Bottom of the lowest band, from local energies, in a simple cubic lattice with space group Pa3̄

A particle in the infinite continuum has H = −∇² + V, where

V = −0.3 C₁ + 0.1 C₂
C₁ = cos 2x + cos 2y + cos 2z
C₂ = cos(2x + y) − cos(2x − y) + cyclic

Lengths are in units of a/2π and energies of (2πħ/a)²/2m, for a cube of side a. Reciprocal vectors G = (h, j, l) have integer entries, and |G|² = h² + j² + l². Bound the least energy E₀, which is measured from V's mean. “+ cyclic” adds the two images, under x → y → z → x, of all the terms before it in its sum.

Bounds are rounded outwards (lower ones down, upper ones up). Percentages come from the printed numbers.

Term by term V ≥ −(0.3×3 + 0.1×6) = −1.5, and subdividing the cell proves V ≥ v = −0.901. To improve on E₀ ≥ −0.901, write H = (∇ + ∇S)†·(∇ + ∇S) + ε, with S real and periodic. Here ε = V + ∇²S − |∇S|² is the local energy of exp(−S). The first term is nonnegative and annihilates exp(−S), so min ε ≤ E₀ ≤ max ε (Barta).

Build S from C₁ and C₂. Each symmetrized wave C below has −∇²C = tC, so its coefficient in ∇Cᵢ·∇Cⱼ is that in CᵢCⱼ times (tᵢ + tⱼ − t)/2.

wave | t | size at most
C₁ | 4 | 3
C₂ | 5 | 6
C₃ = sin 2x cos y sin z + cyclic | 6 | 3
C₄ = cos(2x + 2y) + cos(2x − 2y) + cyclic | 8 | 6
C₅ = cos 2x sin 2y sin z + cyclic | 9 | 3
C₆ = cos(3x + 2z) − cos(3x − 2z) + cyclic | 13 | 6
C₇ = cos 3x sin y sin 2z + cyclic | 14 | 3
C₈ = cos 4x + cos 4y + cos 4z | 16 | 3
C₉ = cos(4x + y) − cos(4x − y) + cyclic | 17 | 6
C₁₀ = cos(4x + 2y) + cos(4x − 2y) + cyclic | 20 | 6

C₁² = 3/2 + C₄ + (1/2) C₈, so |∇C₁|² = 6 − 2 C₈
C₁C₂ = −(1/2) C₂ − 2 C₅ + (1/2) C₆ + (1/2) C₉, so ∇C₁·∇C₂ = −C₂ − C₆ − 2 C₉
C₂² = 3 − C₁ + 4 C₃ − 4 C₇ − C₈ + (1/2) C₁₀, so |∇C₂|² = 15 − 3 C₁ + 8 C₃ + 8 C₇ + 3 C₈ − (5/2) C₁₀

For S = s₁C₁ + s₂C₂, ε has mean −6 s₁² − 15 s₂², and its terms include C₁ times −0.3 − 4 s₁ + 3 s₂² and C₂ times 0.1 − 5 s₂ + 2 s₁s₂.

The coefficients −0.075 and 0.02 would make ∇²S cancel V. Tuned for a term-by-term estimate, S = −0.075 C₁ + 0.019 C₂ gives
ε = −0.039165 + 0.001083 C₁ + 0.00215 C₂ − 0.002888 C₃ − 0.00285 C₆ − 0.002888 C₇ + 0.010167 C₈ − 0.0057 C₉ + 0.0009025 C₁₀.
The waves add up to at most 0.12070 in size, so E₀ ≥ −0.1599.

Subdivision proves −0.0870 ≤ ε ≤ 0.014 everywhere.

Since min ε is concave in S, it can be maximized numerically, and then proved by subdivision. The listed waves join S in order of their terms' sizes in the last ε above. The shortfall is measured from the upper end of −0.039026 ≤ E₀ ≤ −0.039025, which Ritz's method and a Schur complement give in 599 fully symmetric functions (the ground state is positive, so it has that symmetry).

waves in S | rounded coefficients of C₁, C₂ | E₀ ≥ | relative shortfall | time
C₁ and C₂ | −0.072, 0.018 | −0.0830 | 113% | 64 ms
+ C₈, C₉ | −0.074, 0.019 | −0.0497 | 27% | 0.4 s
+ C₃, C₆, C₇ | −0.075, 0.019 | −0.0430 | 10% | 2.1 s
+ C₄, C₅, C₁₀ | −0.075, 0.019 | −0.0407 | 4.3% | 4.1 s
+ 10 more from the previous row's ε | −0.075, 0.019 | −0.03918 | 0.40% | 1.1 s

The dual of the first row minimizes the energy over densities subject only to the uncertainty relation ⟨−∇²⟩ ≥ 4 ⟨C₁⟩²/⟨6 − 2 C₈⟩ and those for other mixtures of C₁ and C₂. These means are uncertified:

mean of | relaxed density | ground state
C₁ | 0.43 | 0.22
C₂ | −0.30 | −0.11
−∇² | 0.076 | 0.038

Second-order perturbation theory gives −0.3²×(3/2)/4 − 0.1²×3/5 ≈ −0.03975, which is provably too low, by about 1.9% of |E₀|.